The mixture A₂₀B₅ in a three-dimensional trap, with Gaussian forces

20 bosons A of mass 3 and five bosons B of mass 1 move in ℝ³, each with p²/2m + ½mx² (ħ = ω = 1). A pair at distance r has V = 0.1 exp(−r²/2.25) for AA, V = −0.1 exp(−r²/2.25) for AB and V = 0.2 exp(−r²/2.25) for BB. E is the ground-state energy.

Bounds, including those on the pairs' levels, are rounded outwards (lower ones down, upper ones up). The gap and percentages come from the printed numbers.

The total mass is 60 + 5 = 65. Post's identity makes H − 3/2 a sum of pair terms ½wp² + ½kr² + V, with k = mm′/65 and w = (m + m′)²/(65mm′). Bazley's projection certifies their levels.
pair | number | k | w | √(wk) | first order | level ≥
AA | 190 | 9/65 | 4/65 | 0.09231 | 0.1385 + 0.0678 | 0.2040
AB | 100 | 3/65 | 16/195 | 0.06154 | 0.0923 − 0.0498 | 0.0383
BB | 10 | 1/65 | 4/65 | 0.03077 | 0.0462 + 0.0770 | 0.0917
So E ≥ 1.5 + 190 × 0.2040 + 100 × 0.0383 + 10 × 0.0917 = 45.0070.

The internal kinetic energy of A₂₀ and B₅ can be reshared, since any normalized mix of pᵢ − P/N, pⱼ − P′/N′ and two species' relative momentum is conjugate to r, with P and P′ their total momenta. A share s from N bosons of total mass M gives like pairs w = 4s/M, and n unlike pairs √w = Σ√(s(N − 1)²/Mn) + √((M + M′)²/65MM′n). A gives 0.832 (was 12/13) to AA and 0.168 (was 1/13) to AB; B gives 0.977 (was 12/13) to AB and 0.023 (was 1/13) to BB (0.34 s to optimize).
pair | w, rounded down | √(wk) | first order | level ≥
AA | 0.832 × 1/15 ≥ 0.055466 | 0.08764 | 0.1315 + 0.0689 | 0.1981
AB | [√(0.168 × 361/6000) + √(0.977 × 4/125) + √(13/6000)]² ≥ 0.10491 | 0.06958 | 0.1044 − 0.0463 | 0.0541
BB | 0.023 × 4/5 ≥ 0.018400 | 0.01682 | 0.0252 + 0.1104 | 0.0776
Now E ≥ 1.5 + 190 × 0.1981 + 100 × 0.0541 + 10 × 0.0776 = 45.3250.

From above take exp(−½Σar²), with a = 0.116 for AA, 0.0594 for AB and −0.00198 for BB. A pair has ⟨r²⟩ = (3/2)R and ⟨exp(−r²/2.25)⟩ = (1 + R/2.25)^(−3/2), where R is its resistance in a network of conductances a. Modes within A have stiffness 20 × 0.116 + 5 × 0.0594 = 2.617 and within B have stiffness 20 × 0.0594 − 5 × 0.00198 = 1.1781. Energies are rounded up.
pair | R | (3/4)a(1/m + 1/m′) | (3/4)kR | ⟨V⟩ | all such pairs
AA | 2/2.617 ≈ 0.76423 | 0.05800 | 0.07937 | 0.06450 | 38.35530
AB | (19/20)/2.617 + (4/5)/1.1781 + 1/5.940 ≈ 1.2104 | 0.05940 | 0.04190 | −0.05243 | 4.88700
BB | 2/1.1781 ≈ 1.69765 | −0.00297 | 0.01959 | 0.08606 | 1.02680
With the centre of mass, E ≤ 45.7691.

So 45.3250 ≤ E ≤ 45.7691. The gap 0.4441 is 2.4% of the trial state's Σ|⟨V⟩| = 18.4, and resharing closed 42% of Post's. Gaussians of the unrounded widths overshoot the reshared levels by totals of 0.0386 for AA, 0.0374 for AB and 0.3618 for BB, leaving 0.0063 for the trial state's extra kinetic energy and rounding. Repulsion wins, as E is above the free 37.5.

Changing only AB gives:
V for AB | A's share to AB | Post | reshared | upper
0.1 exp(−r²/2.25) | 0.062 | 54.887 | 54.898 | 55.170
−0.05 exp(−r²/2.25) | 0.136 | 47.807 | 47.955 | 48.328
−0.2 exp(−r²/2.25) | 0.234 | 38.917 | 39.730 | 40.307